Lowest energy at 3/2 flux quanta per cell in an oblique lattice with plane group p2

A spinless charge in the infinite plane has H = (−i∇ − A)² + V, with

V = 0.3 C₁ + 0.3 C₂
C₁ = cos y
C₂ = cos(x − y)

The coordinates are the phases bᵢ·r of the cell's reciprocal basis, so ∇² = ∂x² + 0.5∂x∂y + 2∂y², with energies in units of ħ²b₁²/2m. Reciprocal vectors G = (h, j) have integer entries, and |G|² = h² + 0.5hj + 2j². Lengths are in units of 1/b₁. The field B = curl A is uniform, and B times the cell's area is 2π × 3/2. Bound the bottom E₀ of the spectrum.

Bounds are rounded outwards (lower ones down, upper ones up) unless marked ≈, and the factors exp(−X/2) and √(1 − exp(−X)) below are rounded up. Percentages come from the printed numbers.

The cell's area is 4π²/√1.9375, so B ≈ 0.3323015, and without V the Landau levels are (2n + 1)B. Term by term, V ≥ v = −(0.3×1 + 0.3×1) = −0.6. Hence E₀ ≥ B + v ≥ −0.268. By the diamagnetic inequality, E₀ is also at least its value with no field, which plane waves put above −0.041. To mix the two, let K = (−i∇ − A)² ≥ B and write H = 0.7K + (0.3K + V). The bracket is at least the bottom of −0.3∇² + V, which plane waves put above −0.136. So E₀ ≥ 0.7B − 0.136 ≥ 0.096, better than either.

Let P project on the lowest Landau level. It turns a wave exp(iG·r) into exp(−X/2) times a unitary, with X = |G|²/2B. These are the waves of V and V²:

wave | G² | sum of coefficients' sizes ≤ | X | exp(−X/2) ≤
C₁ | 2 | 1 | 3.01 | 0.223
C₂ | 2.5 | 1 | 3.76 | 0.153
C₃ = cos x | 1 | 1 | 1.505 | 0.472
C₄ = cos(x − 2y) | 8 | 1 | 12.0 | 0.003
C₅ = cos 2y | 8 | 1 | 12.0 | 0.003
C₆ = cos(2x − 2y) | 10 | 1 | 15.0 | 0.001

So ‖PVP‖ ≤ 0.3×0.223 + 0.3×0.153 = 0.1128. Each wave leaks out of the level with amplitude √(1 − exp(−X)), so the squared coupling to higher levels is at most (0.3×0.976 + 0.3×0.989)² ≤ 0.348. It's also at most ‖PV²P‖, and
V² = 0.09 + 0.09 C₃ + 0.09 C₄ + 0.045 C₅ + 0.045 C₆
makes that at most 0.09 + 0.09×0.472 + 0.09×0.003 + 0.045×0.003 + 0.045×0.001 ≤ 0.133. The two blocks of H are at least B − 0.1128 ≥ 0.2195 and 3B + v ≥ 0.3969. The 2×2 matrix with that diagonal and squared coupling 0.133 gives E₀ ≥ −0.068, which is no improvement. From above, the level's Gaussian state damps each wave by exp(−X). Centred at (0, 1)π, where C₁ ≈ −1.00 and C₂ ≈ −1.00, it gives E₀ ≤ 0.311.

The unitaries for (1, 0) and (0, 1) commute up to exp(±2πi × 2/3), so they reduce to 3×3 clock and shift matrices, times phases exp(iθ₁) and exp(iθ₂). Now let P keep N levels. At each θ, Ritz's method gives an upper bound. Any E < (2N + 1)B + v is a lower one if no eigenvalue falls below it on subtracting [PV²P − (PVP)²]/[(2N + 1)B + v − E] (Schur). The best state's energy is stationary in θ, so a grid of half-spacing δ misses it by at most ½Σ|V(G)|(|h| + |j|)²δ² ≈ 0.750δ², an allowance that the lower bounds include.

N | (2N + 1)B + v | E₀ ≥ | E₀ ≤ | width/(B − E₀) | allowance for θ | time
1 | 0.40 | −0.007 | 0.254 | 220% | 0.0025 | 0.2 s
2 | 1.06 | 0.154 | 0.251 | 82% | 0.0025 | 0.2 s
4 | 2.39 | 0.205 | 0.229 | 20% | 0.00028 | 0.6 s
8 | 5.05 | 0.2135 | 0.2149 | 1.2% | 3.1×10⁻⁵ | 1.3 s
20 | 13.02 | 0.213784 | 0.213818 | 0.029% | 3.1×10⁻⁵ | 3.5 s

So 0.213784 ≤ E₀ ≤ 0.213818, and the lattice lowers the energy by between 0.118483 and 0.118518. The lowest level's upper bound alone finds 66% of the proved 0.118483. At other fields:

flux quanta | B | E₀ | B − E₀
0 | 0 | [−0.041, −0.040] | [0.040, 0.041]
1 | 0.2215 | [0.135, 0.137] | [0.084, 0.087]
3/2 | 0.3323015 | [0.213784, 0.213818] | [0.118483, 0.118518]
4 | 0.8861 | [0.635, 0.636] | [0.250, 0.252]